The first electron miniband of a CdTe/CdMgTe superlattice with five layers in 13.5 nm

At zero in-plane momentum, an electron's envelope u(z) has H = −(d/dz) p (d/dz) + V, with p = (38.1/m) meV nm² for a relative mass m. These model layers repeat without end:

layer | material | d (nm) | V (meV) | m
1 | Cd0.7Mg0.3Te | 2 | 360 | 0.12
2 | CdTe | 4 | 0 | 0.1
3 | Cd0.9Mg0.1Te | 2 | 120 | 0.11
4 | Cd0.7Mg0.3Te | 2 | 360 | 0.12
5 | CdTe | 3.5 | 0 | 0.1

Enclose miniband 1 for all Bloch vectors, in meV.

All bounds are rounded outwards (lower ones down, upper ones up). Widths, gaps and percentages come from the printed bounds.

A free (Neumann) cut lets u jump, so it can only lower the levels. A hard (Dirichlet) one forces u = 0, and can only raise them. Neither leaves any dependence on the Bloch vector. Cutting all five interfaces leaves boxes with levels V + p(jπ/d)², from j = 0 if free and j = 1 if hard. Here p ≈ 317.50, 381.00, 346.364, 317.50, 381.00 and pπ²/d² ≈ 783.40, 235.02, 854.62, 783.40, 306.96. Rounded outwards, the free levels start 0, 0 and the hard ones 236, 307.

Cutting through the middles of layers 1 and 4 leaves two wells.

between layers | lowest free levels ≥ | lowest hard levels ≤
1 and 4 | 68.4, 229.1 | 83.2, 298.9
4 and 1 | 90.4 | 135.3

Sorted, these put miniband 1 in [68.4, 83.2] and miniband 2 above 90.4, which proves a gap between them.

Each level is certified by a count. A layer's solution with end values u and w gives ⟨H − E⟩ = a(u² + w²) − 2buw, where q = √(|E − V|/p), a = pq cot qd and b = pq/sin qd (hyperbolic if E < V). Adding these forms gives an exact Schur complement, a cyclic matrix in which neighbouring interfaces couple by −b (the last by +b if u is antiperiodic). So the levels below E number Σ ⌊qd/π⌋, over layers with E > V, plus that matrix's negative pivots (Wittrick–Williams).

By Floquet theory the bottom of miniband 1 is the first periodic level. At E = 72.5, with p and q unrounded in the later columns:

layer | E − V | q | qd | a | b
1 | −287.5 | 0.9516 | 1.903 | 315.87 | 92.14
2 | 72.5 | 0.4362 | 1.745 | −29.23 | 168.75
3 | −47.5 | 0.3703 | 0.741 | 203.75 | 158.31
4 | −287.5 | 0.9516 | 1.903 | 315.87 | 92.14
5 | 72.5 | 0.4362 | 1.527 | 7.32 | 166.36

From the interface before layer 1, the diagonal is 323.19, 286.64, 174.52, 519.62, 323.19 and the corner entry −166.36. These rounded entries have pivots 323, 260, 65.2, 135, 8.2, of the same signs as the exact ones, so the count is 0 + 0 = 0 and the bottom is above 72.5.

The top of miniband 1 is the first antiperiodic level. At E = 75.1:

layer | E − V | q | qd | a | b
1 | −284.9 | 0.9473 | 1.895 | 314.68 | 92.55
2 | 75.1 | 0.4440 | 1.776 | −35.19 | 172.78
3 | −44.9 | 0.3600 | 0.720 | 202.13 | 159.07
4 | −284.9 | 0.9473 | 1.895 | 314.68 | 92.55
5 | 75.1 | 0.4440 | 1.554 | 2.86 | 169.18

From the interface before layer 1, the diagonal is 317.54, 279.49, 166.94, 516.81, 317.54 and the corner entry 169.18. These rounded entries have pivots 318, 253, 48.7, −2.6, 315, of the same signs as the exact ones, so the count is 0 + 1 = 1 and the top is below 75.1.

Bisecting on the same count gives the levels for each choice of cut:

cut at | bottom ≥ | top ≤ | excess over the last row's width | time
every interface | 0 | 236 | 9455% | –
every barrier | 68.4 | 83.2 | 499% | 0.1 s
middle of layer 1 only | 69.3 | 81.2 | 382% | 79 ms on average
middle of layer 2 only | 62.3 | 108.5 | 1770% | –
middle of layer 3 only | 54.8 | 93.7 | 1475% | –
middle of layer 4 only | 72.44 | 75.60 | 28% | –
middle of layer 5 only | 72.26 | 75.45 | 29% | –
no cut | 72.58 | 75.05 | – | 65 ms

The free cut in layer 1 loses about 3.3 at the bottom. Adding γu² just after it and subtracting γu² just before it changes nothing in the uncut crystal, but makes the bound 71.51 at γ = 70, 72.58 at γ = 140 and 12.77 at γ = 280 meV nm. These γ are chosen from the uncut crystal's edge state, as about half, once and twice its p(du/dz)/u ≈ 140 there.

With no cut, the bottom is also at most 72.59 and the top at least 75.04, so the width lies in [2.45, 2.47]. Miniband 2 starts in [108.81, 108.82], so the gap above lies in [33.76, 33.78].